Rydberg blockade on a triangular prism with all its sides capped, at detuning Δ = 6

Among 9 atoms, the blockaded pairs are 1–2, 1–3, 1–4, 1–7, 1–9, 2–3, 2–5, 2–7, 2–8, 3–6, 3–8, 3–9, 4–5, 4–6, 4–7, 4–9, 5–6, 5–7, 5–8, 6–8, 6–9. No such pair may be doubly excited. In units of half the Rabi frequency, H = −Σ σˣᵢ − Δk on the allowed configurations, where k counts excited atoms and Δ = 6. Bound the lowest energy E₀.

Bounds, including those on Hψ/ψ, ⟨k⟩ and the cliques' levels, are rounded outwards (lower ones down, upper ones up). Widths come from the printed bounds.

Keeping the blockade only inside the cliques {1,4,9}, {2,5,7}, {3,6,8} enlarges the space, which can only lower the energy. Each clique is then a superatom whose drive grows as √size, with lowest level −(6 + √(36 + 4×3))/2 > −6.465, so E₀ ≥ −3×6.465 = −19.395.

Off-diagonal elements are ≤ 0, so E₀ ≥ min Hψ/ψ for any ψ > 0 (Barta). The N(k) configurations with k excitations leave at most F(k) atoms free to be excited. Take ψ = 2.1ᵏ. Then Hψ/ψ (last column) is lowest for an excited set that leaves the most free:
k | N | such a set | its free atoms | F | −k/2.1 − 6k − 2.1F ≥
0 | 1 | {} | {1…9} | 9 | −18.9
1 | 9 | {7} | {3,6,8,9} | 4 | −14.88
2 | 15 | {7,8} | {9} | 1 | −15.06
3 | 1 | {7,8,9} | {} | 0 | −19.43
So this ψ gives E₀ ≥ −19.43. From above, ψ = 30ᵏ weights the rows by N×900ᵏ, mostly k = 2 (1.639%) and k = 3 (98.360%). The unrounded weights give ⟨k⟩ ≥ 2.98358, so E₀ ≤ −(6 + 2/30)⟨k⟩ ≤ −18.10.

Now let ψ be any function of k. Barta gives E₀ ≥ −18.52 if every ratio r(k) = ψ(k+1)/ψ(k) has F(k)r(k) ≤ 18.52 − 6k − k/r(k−1). Rounding each down:
  r(0) = 18.52/9 → 2.057
  r(1) = (18.52 − 6 − 1/2.057)/4 → 3.008
  r(2) = (18.52 − 12 − 2/3.008)/1 → 5.855
and finally 18.52 − 18 − 3/5.855 ≈ 0.0076 ≥ 0. This is a tridiagonal eigenproblem with squared off-diagonals (k+1)F(k) = 9, 8, 3. Rayleigh's upper bound replaces F(k) by its mean (k+1)N(k+1)/N(k), giving 9, 2²×15/9 ≈ 6.67, 3²×1/15 ≈ 0.600.

Or each excited atom brings its own factor:
atoms | neighbours | factor | true occupation ≈
7, 8, 9 | 7: {1,2,4,5} | 5.57 | 0.97
1…6 | 1: {2,3,4,7,9} | 0.31 | <0.0001
Of the 26 configurations, none is worse than the first of these three:
  none excited, all free: −6×0.31 − 3×5.57 ≥ −18.570
  {7,8,9} excited, none free: −18 − 3/5.57 ≥ −18.539
  {2,4} excited, none free: −12 − 2/0.31 ≥ −18.452
So E₀ ≥ −18.570, against −19.43 with one factor.

Barta's and Rayleigh's bounds, each optimized separately, with parameters counted after symmetry and widths relative to the 0.487477 that driving provably gains below −18:
  ψ(k), from the two tridiagonal eigenvalues (3 parameters): [−18.5131, −18.1084], 83%
  a factor per excited atom (2 parameters): [−18.5389, −18.4874], 11%
  × a function of k (4 parameters): [−18.48813, −18.48747], 0.14%
  × a factor per free atom (5 parameters): [−18.487545, −18.487477], 0.014%
  × second-neighbour pair factors (6 parameters): [−18.487479, −18.487477], <0.001%
  eigenvector (all 26 configurations): [−18.487478, −18.487477]

Eigenvectors also give E₀ ≥ −17.7577 at Δ = 5.75 and −19.2189 at 6.25. By concavity in Δ, the ground state's ⟨k⟩ lies between 4(18.487477 − 17.7577) = 2.919108 and 4(19.2189 − 18.487477) = 2.925692. So a measurement finds the one maximum independent set with probability ≥ ⟨k⟩ − 2 ≥ 0.919108 (numerically 0.92).